A one-dimensional cluster ABC with contact forces

The real line holds one particle A of mass 9, one particle B of mass 2 and a fixed centre C. H = Σpᵢ²/2mᵢ + Σgᵢⱼδ(xᵢ − xⱼ) over three pairs (ħ = 1), where g(AB) = −3, g(AC) = −2 and g(BC) = 0. Is ABC stable, and where is the bottom E of its spectrum?

Decimal bounds, including those on the margin of stability, are rounded outwards (lower ones down, upper ones up). Percentages come from the printed bounds.

A pair of reduced mass μ has the cusp exp(−κ|x|), with κ = −μg: κ(AB) = 3 × 18/11 = 54/11, κ(AC) = 2 × 9 = 18 and κ(BC) = 0 × 2 = 0. So AB is bound at −½ × 54/11 × 3 = −81/11 and AC is bound at −½ × 18 × 2 = −18.

Share each particle's kinetic energy equally among its attractive pairs (two for A, one for B), which then have reduced masses μ(AB) = 9/5 and μ(AC) = 18. That gives E ≥ −Σμg²/2 = −441/10 = −44.1000.

Barta: E is at least the least Hψ/ψ of any positive ψ. The product ψ of the three cusps cancels every δ, and decays in each gap at the rate a = Σκ of the pairs spanning it. With vᵢ = −∂ᵢ ln ψ/mᵢ, the three orderings up to reflection have
ordering | a | v | Hψ/ψ = −Σ½mv² | probability
ABC | 252/11, 18 | −28/11, 27/11, 0 | −3528/121 − 729/121 = −387/11 | 3/28
ACB | 252/11, 54/11 | −28/11, 0, 27/11 | −3528/121 − 729/121 = −387/11 | 11/28
BAC | 54/11, 18 | −27/11, −16/11, 0 | −729/121 − 1152/121 = −171/11 | 1/2
The least value, in ABC and ACB, proves E ≥ −387/11 ≥ −35.1819. The probabilities go as 1/Πa, and averaging gives E ≤ −279/11 ≤ −25.3636.

The v need not be a gradient. Squaring ∂ᵢ + mᵢvᵢ proves E ≥ −max Σ½mv² whenever the separation speeds of two neighbours, before and after their exchange, add up to at least −2g: 6 for AB, 4 for AC and 0 for BC. The centre C keeps v = 0. The optimum rounds to this, with v reversed and negated in mirror images.
ordering | v | Σ½mv²
ABC | −2.18, 2.23, 0 | 26.3587
ACB | −2.18, 0, 2.23 | 26.3587
BAC | −3.41, −1.82, 0 | 26.5339
In ACB, for instance, AC has 2.18 + 1.82 = 4 with CAB and CB has 2.23 − 2.23 = 0 with ABC. Hence E ≥ −26.5339.

For an upper bound, let the rate in a gap depend freely on the two groups that it separates: a = 21.7 for A–BC, 5.4 for B–AC and 19.4 for C–AB.
ordering | probability | v | Σ½mv² | contacts Σga
ABC | 0.1161 | −217/90, 1.15, 0 | 27.48 | −65.1
ACB | 0.4172 | −217/90, 0, 2.7 | 33.45 | −43.4
BAC | 0.4667 | −2.7, −14/9, 0 | 18.18 | −16.2 − 38.8 = −55
The unrounded entries give E ≤ −25.7025, and sums of 3, 8 and 24 such functions give −25.8303, −25.9972 and −26.0263 (0.65 s).

Against E ≤ −26.0263, relative gaps are 69% for shared kinetic energy, 35% for Barta and 1.5% for the unrounded v, whose bound is −26.4281 (7 ms). Uncertified, the optimum's multipliers (and the trial state) give probability 0.467 (0.448) to ACB, 0.396 (0.435) to BAC and 0.137 (0.117) to ABC, while ⟨δ⟩ is 5.39 (5.18) for AB, 18.34 (18.24) for AC and 4.17 (4.42) for BC.

Thresholds are −18 for B + AC, −81/11 for C + AB and 0 for A + BC. So ABC is stable, by at least 8.0263 and at most 8.4281, against B + AC.